Two-mode Dicke model of 5 + 4 qubits with a diamagnetic term and a direct dipole coupling

Qubits with Pauli matrices X, Y, Z form groups of N = 5 and 4, and Σₛ sums over group s. They couple to two untruncated modes through q = a + a†, q′ = b + b† and yₛ = ΣₛXᵢ/√Nₛ. In units of a's quantum,
H = a†a + b†b + 0.125Σ₁Zᵢ + Σ₂Zᵢ + 0.1q² + 0.5qy₁ + 0.5qy₂ + 0.3q′y₂ − 0.1y₂².
Enclose the ground energy E over all spin sectors, and ⟨q²⟩.

Bounds are rounded outwards (lower ones down, upper ones up), and product states' energies are rounded up. Gaps come from the printed numbers.

With |A|² = A†A, a†a = |a − a†|²/4 + q²/4 − 1/2, so the commuting coordinates x = (q, q′, y₁, y₂) have the potential xᵀKx/4, with K = [1.4, 0, 1, 1; 0, 1, 0, 0.6; 1, 0, 0, 0; 1, 0.6, 0, −0.4]. The qubits' splittings are Δ = 0.25, 2. If each group were an oscillator (Holstein–Primakoff), the squared frequencies would be the eigenvalues of diag(1, 1, 0.25, 2)(K + diag(0, 0, 0.25, 2)), so z⁴ − 5.6625z³ + 6.46z² − 0.8195z − 0.528 = 0 and z ≈ −0.214, 0.483, 1.23, 4.17. A negative root means that ⟨X⟩ = 0 is unstable at large N, so there is no estimate. A product state with ⟨X⟩ = 0.975, 0.638, and each mode in its best Gaussian state, gives E ≤ −5.6291. Ritz's method on 14880 permutation-symmetric states about ⟨X⟩ = 0 gives E ≤ −5.6960, a gain of C ≈ 0.0669.

From below, subtract |A|²/4 for one operator A on each mode and each qubit, as if the ground state were a Gaussian in x.
For a: A = (a − a†) + 1.112q − 0.048q′ + 0.996y₁ + 0.403y₂. Its commutator leaves (1.112 − 1)/2 = 0.056.
For b: A = (b − b†) − 0.048q + 0.966q′ + 0.125y₁ + 0.261y₂. Its commutator leaves (0.966 − 1)/2 = −0.017.
For a qubit of group 1: A = −icY + 1.057(X − y₁/√5) + (0.093q + 0.012q′ + 0.144y₁ − 0.029y₂)/√5. Its own X has the weight 1.057 + (0.144 − 1.057)/5 = 0.8744, so c = 0.25/0.8744 ≈ 0.28591 makes the commutator supply 0.125Z. In the sum over the group, Σ(X − y/√N)² = N − y² and its cross terms cancel, so the group costs 5(c² + 1.057²)/4 ≤ 1.4988.
For a qubit of group 2: A = −icY + 1.657(X − y₂/√4) + (0.39q + 0.253q′ − 0.296y₁ + 1.453y₂)/√4. Its own X has the weight 1.657 + (1.453 − 1.657)/4 = 1.606, so c = 2/1.606 ≈ 1.2453, and the cost is 4(c² + 1.657²)/4 ≤ 4.2965.
Let W's rows be the linear forms in x that end each A. What is left of K is
K + diag(0, 0, 1.057², 1.657²) − WᵀW = [0.000403, −0.000042, 0.000496, 0.000419; −0.000042, 0.000387, 0.000218, −0.000043; 0.000496, 0.000218, 0.001256, 0.000251; 0.000419, −0.000043, 0.000251, 0.003069].
That is positive semidefinite, with the nonzero pivots 4.0e-4, 3.8e-4, 4.6e-4, 0.0025, so E ≥ 0.056 − 0.017 − 1.4988 − 4.2965 = −5.7563.

With more digits, and with parts of W left out:
restriction | lower bound | gap/C | time
no x in the modes' A (adiabatic) | −6.723 | 15 | 20 ms
W diagonal | −7.205 | 23 | 20 ms
no q or q′ in the qubits' A | −5.871 | 2.6 | 20 ms
no y in the modes' A | −6.205 | 7.6 | 20 ms
no restriction | −5.7541 | 0.87 | 20 ms

Re-optimized squares give H + 0.05q² ≥ −5.4644 and H − 0.05q² ≥ −6.1603. Subtracting E ≤ −5.696 and dividing shows 4.632 ≤ ⟨q²⟩ ≤ 9.286 in the ground state, where a's vacuum has 1.

With one thing changed, and C taken afresh in each row:
change | product state's ⟨X⟩ | its energy | oscillator estimate | E | gap/C
mode–qubit couplings × 0.25 | 0, 0 | −4.633392 | −4.656283 | [−4.654134, −4.654104] | 0.0014
× 0.5 | 0, 0 | −4.63339 | −4.72951 | [−4.71765, −4.71668] | 0.012
× 0.75 | 0.884, 0.328 | −4.829 | unstable | [−4.963, −4.932] | 0.30
× 1.5 | 0.996, 0.905 | −9.223 | unstable | [−9.322, −9.247] | 3.1
× 2 | 0.999, 0.967 | −15.0902 | unstable | [−15.1618, −15.0996] | 6.6
each N × 4 | 0.976, 0.653 | −22.616 | unstable | [−22.736, −22.677] | 0.97
each N × 20 | 0.976, 0.658 | −113.219 | unstable | [−113.338, −113.279] | 0.98